Interstitial ordering on the pyrochlore lattice, with a hard core, V₅ and V₆

The infinite pyrochlore lattice has sites (0,0,0), (1,1,0), (1,0,1), (0,1,1), repeated with periods (2,2,0), (2,0,2) and (0,2,2), with metric R² = x² + y² + z². Each site has an occupation n = 0 or 1, and H = Σ V nᵢnⱼ, counting each pair once, with couplings labelled by symmetry class. No two particles may form a pair of class 1, 2, 3, 3′ or 4. The particles model guest atoms in the octahedral sites of a spinel framework, ignoring any lower symmetry of the host.

class | R² | example | pairs per site
1 | 2 | (0,0,0) to (1,1,0) | 3
2 | 6 | (0,0,0) to (2,−1,1) | 6
3 | 8 | (0,0,0) to (−2,2,0), no site at its midpoint | 3
3′ | 8 | (0,0,0) to (2,2,0), a site at its midpoint | 3
4 | 10 | (0,0,0) to (−3,1,0) | 6
5 | 14 | (0,0,0) to (3,2,1) | 12
6 | 16 | (0,0,0) to (4,0,0) | 3

Bound the least energy per site E₀ at each filling θ from 0 to close packing, for (V₅, V₆) = (1, 1) and (20, −17).

With spatial averages θ = ⟨n⟩ and P = ⟨nᵢnⱼ⟩, the energy per site is E = 12V₅P₅ + 3V₆P₆. An inequality that holds in every state of a small cluster can be averaged over all the cluster's symmetry images. That makes it a linear constraint on these moments in any configuration, periodic or not. Below, a, b, c, … are the values on a cluster's sites, in order, and brackets give the classes of their pairs. Coexisting domains of two structures attain the chord between their points (θ, E). Kanamori's method proves a chord to be E₀ by writing E minus the chord as a sum of nonnegative terms.

For (1, 1), E = 12P₅ + 3P₆. A search of periodic cells suggests these structures, with moments (θ, P₅, P₆):
I: the empty lattice; (0, 0, 0); E = 0
II: particles only at (0,0,0), (3,3,0), (3,0,3), (0,3,3), with periods (4,4,4), (4,−4,4), (−4,4,4) (64-site cell); (1/16, 0, 0); E = 0
III: particles only where 3x + z ≡ 1 mod 12 (24-site cell); (1/12, 1/72, 1/18); E = 1/3

Chord I–II is exact, as E = 12P₅ + 3P₆ ≥ 0.
On the 18-site cluster a (3,0,−1), b (2,1,−1), c (1,2,−1), d (2,−2,0), e (3,−1,0), f (0,0,0), g (4,0,0), k (1,1,0), l (2,2,0), m (2,−1,1), o (1,0,1), p (0,1,1), r (4,1,1), s (3,2,1), t (1,−1,2), u (2,0,2), v (3,1,2), w (2,1,3), add these lines, whose means follow the arrows:
  3c − (d + w) − 2(a + b + e + f + g + k + l + m + o + p + r + s + t + u + v) → −29θ
  2(ap + at + bt + ep + fs + fv + gt + lt + rt + st) + dp + dr + dv + ew + fw + gw − 3(cm + cu) → 20P₅
  2(fg + pr) + bw + dl → 6P₆
  2(fr + gp) + aw + ds − 3(cd + cw) → 0, in a further class 7, with R² = 18
  3dw − 3ct → 0, in a further class 7′, with R² = 18
Over 62 allowed states the least sum is −2, so L₁ = 2 − 29θ + 20P₅ + 6P₆ ≥ 0.
On the sites of L₁, add:
  d + w − c − 2(a + b + e + f + g + k + l + m + o + p + r + s + t + u + v) → −29θ
  2(ap + at + bt + ep + fs + fv + gt + lt + rt + st) + ce + cg + cm + cr + cu + cv − (dp + fw) → 24P₅
  2(fg + pr) − (bw + dl) → 2P₆
  2(fr + gp) − (aw + cd + cw + ds) → 0, in class 7
  ct − dw → 0, in class 7′
Over 62 allowed states the least sum is −2, so L₂ = 2 − 29θ + 24P₅ + 2P₆ ≥ 0.
Chord II–III is not proved: E − (16θ − 32/29) = (55/116)L₁ + (9/116)L₂ + (19/29)P₅ ≥ 0 falls 3/29 short, at moments (2/29, 0, 0) for which no structure was found.
On the 12-site cluster a (1,1,0), b (2,2,0), c (1,0,1), d (0,1,1), e (3,2,1), f (2,3,1), g (2,0,2), k (3,1,2), l (0,2,2), m (1,3,2), o (2,1,3), p (1,2,3) [all pairs excluded], only one particle fits, so L₃ = 1 − 12θ ≥ 0.
Also 1/12 − θ = (1/12)L₃, so III is close-packed.

A linear program at fixed θ also bounds E₀, starting from the range that the one-site moment leaves each term alone (Fréchet's inequalities). The table gives its bound at the θ of II and III as larger clusters are admitted, and the worst gap there, relative to |E| = 1/3 of III.

θ | 1/16 | 1/12 | gap
each term alone (Fréchet) | 0 | 0 | 100%
plus L on ≤ 12 sites | 0 | 0 | 100%
plus L on ≤ 18 sites | 0 | 25/104 | 28%

For (20, −17), E = 240P₅ − 51P₆. The candidates are:
I: θ = 0, E = 0
IV: particles only at (1,1,0), with periods (4,0,0), (0,4,0), (0,0,4) (16-site cell); (1/16, 0, 1/16); E = −51/16
III: θ = 1/12, E = 1/2

On the tetrahedron a (0,0,0), b (4,0,0), c (3,2,1), d (3,1,2) [bc, bd, cd excluded; ac, ad in class 5; ab in 6], the integer N = b+c+d−a has ⟨N⟩ = 2θ and ⟨N²⟩ = 4θ − 4P₅ − 2P₆, so N(N−1) ≥ 0 gives L₄ = θ − 2P₅ − P₆ ≥ 0.
Chord I–IV is exact, as E + 51θ = 51L₄ + 342P₅ ≥ 0.
On a (2,1,−1), b (1,2,−1), c (0,0,0), d (1,1,0), e (2,2,0), f (3,3,0), g (2,−1,1), k (1,0,1), l (0,1,1), m (−1,2,1), o (3,2,1), p (2,3,1), r (1,−1,2), s (2,0,2), t (−1,1,2), u (3,1,2), v (0,2,2), w (1,3,2), β (3,0,3), γ (2,1,3), ζ (1,2,3), η (0,3,3), add:
  a + b + g + m + r + t − 2(c + d + e + f + k + l + o + p + s + u + v + w + β + γ + ζ + η) → −26θ
  2(co + cp + cu + cw + cγ + cζ + dβ + dη + eβ + eη + fk + fl + fs + fv + fγ + fζ + kη + lβ + oη + pβ + sη + uη + vβ + wβ) − (av + aw + bs + bu + er + et + gv + gζ + ms + mγ + or + pt) → 36P₅
  −(aγ + bζ + gp + mo + rw + tu) → −6P₆
  aβ + bη + fg + fm + rη + tβ − (aζ + bγ + gw + mu + ot + pr) → 0, in class 7
  2(cf + cβ + cη + fβ + fη + βη) − 4(at + br + gm) → 0, in class 7′
Over 150 allowed states the least sum is −2, so L₅ = 1 − 13θ + 18P₅ − 3P₆ ≥ 0.
Chord IV–III is exact, as E − (177θ − 57/4) = (33/4)L₄ + (57/4)L₅ ≥ 0.
So at chemical potential μ the ground state has θ = 1/16 for −51 < μ < 177.

The searches whose results were kept took 0.4 s, with candidate clusters and inequalities already listed.